A two-electron GaSb quantum dot in a magnetic field

Two electrons move in a continuous plane with ħω₀ = 0.5 meV of parabolic confinement and a perpendicular field of 0.3 T. GaSb is modelled by one band with m* = 0.041, dielectric constant 15.7 and |g*| = 9, taking 1 hartree = 27211.4 meV and μ_B = 0.057884 meV/T as exact. Is the ground state a singlet or a triplet?

Bounds on ε, on energies and on the fields at which levels change order are rounded outwards (lower ones down, upper ones up). Percentages come from the printed bounds.

In meV, ½ħω_c = 0.057884 × 0.3/0.041 = 0.423541, ħω = √(0.5² + 0.423541²) = 0.655276, and the effective hartree is 27211.4 × 0.041/15.7² = 4.52622. So the relative motion is p² + r²/4 + λ/r with λ = √(4.52622/0.655276) = 2.62818. If λ/r raises its lowest level of angular momentum m by ε, the energy is 0.655276(2 + m + ε) − 0.423541m, less 9 × 0.057884 × 0.3 = 0.15629 for the triplets of odd m. Only m ≥ 0 can win.

In the free state, Bazley gives ε ≥ min(λ/⟨r⟩, 2), and first order ε ≤ λ⟨r⟩/(2m + 1). The tangent 1/r ≥ 3/2a − r²/2a³ leaves an oscillator.
m | ⟨r⟩ | Bazley | a | tangent | first order
0 | √(π/2) | 2.000 | 1.9 | 2.0749 + 1(√0.2337 − 1), so 1.558 | 3.294
1 | (3/2)√(π/2) | 1.397 | 2.3 | 1.7140 + 2(√0.5680 − 1), so 1.221 | 1.647
2 | (15/8)√(π/2) | 1.118 | 2.7 | 1.4601 + 3(√0.7329 − 1), so 1.028 | 1.236

Now let f be that state times n powers of r. Rayleigh–Ritz gives upper bounds, and the inner projection λ/r ≥ λ|g⟩⟨g|r|g⟩⁻¹⟨g|, on the functions g = (free Hamiltonian − energy)f, gives lower ones.
m | at λ = 0 | simple bounds | n = 8
0 | 1.311 | [2.621, 3.470] | [2.69047, 2.69048]
1 | 1.386 | [2.301, 2.466] | [2.34473, 2.34474]
2 | 1.774 | [2.506, 2.584] | [2.53802, 2.53803]
The tangent at a = 3 puts m = 3 above 2.441 even with the Zeeman term, and rises by about 0.16 for each further m. So the ground state is the m = 1 triplet, with the m = 2 singlet 0.19328 to 0.19330 meV higher. The simple bounds already decide among the listed m.

The first five m have these energies at other fields, where a higher m may lie lower.
B (T) | ħω | λ | m = 0 | m = 1 | m = 2 | m = 3 | m = 4
0 | √(0.25 + 0²) = 0.5000 | 3.009 | [2.161, 2.162] | [2.325, 2.326] | [2.662, 2.663] | [3.065, 3.066] | [3.501, 3.502]
0.075 | √(0.25 + 0.1059²) = 0.5111 | 2.976 | [2.200, 2.201] | [2.223, 2.224] | [2.502, 2.503] | [2.771, 2.772] | [3.150, 3.151]
0.15 | √(0.25 + 0.2118²) = 0.5430 | 2.887 | [2.310, 2.311] | [2.203, 2.204] | [2.440, 2.441] | [2.592, 2.593] | [2.934, 2.935]
0.45 | √(0.25 + 0.6353²) = 0.8085 | 2.366 | [3.193, 3.194] | [2.631, 2.632] | [2.816, 2.817] | [2.627, 2.628] | [2.950, 2.951]
0.6 | √(0.25 + 0.84708²) = 0.98364 | 2.145 | [3.750, 3.751] | [2.988, 2.989] | [3.185, 3.186] | [2.867, 2.868] | [3.222, 3.223]
0.9 | √(0.25 + 1.27062²) = 1.36546 | 1.821 | [4.919, 4.920] | [3.786, 3.787] | [4.042, 4.043] | [3.496, 3.497] | [3.947, 3.948]

These selected pairs of levels provably change order:
m | n | between (T) | width/upper end | time
0 and 1 | 2 | 0.070 and 0.167 | 58% | 0.29 s
0 and 1 | 3 | 0.08822 and 0.08834 | 0.14% | 0.18 s
0 and 1 | 4 | 0.08826 and 0.08827 | 0.011% | 0.18 s
1 and 3 | 8 | 0.44559 and 0.44560 | 0.0022% | 0.24 s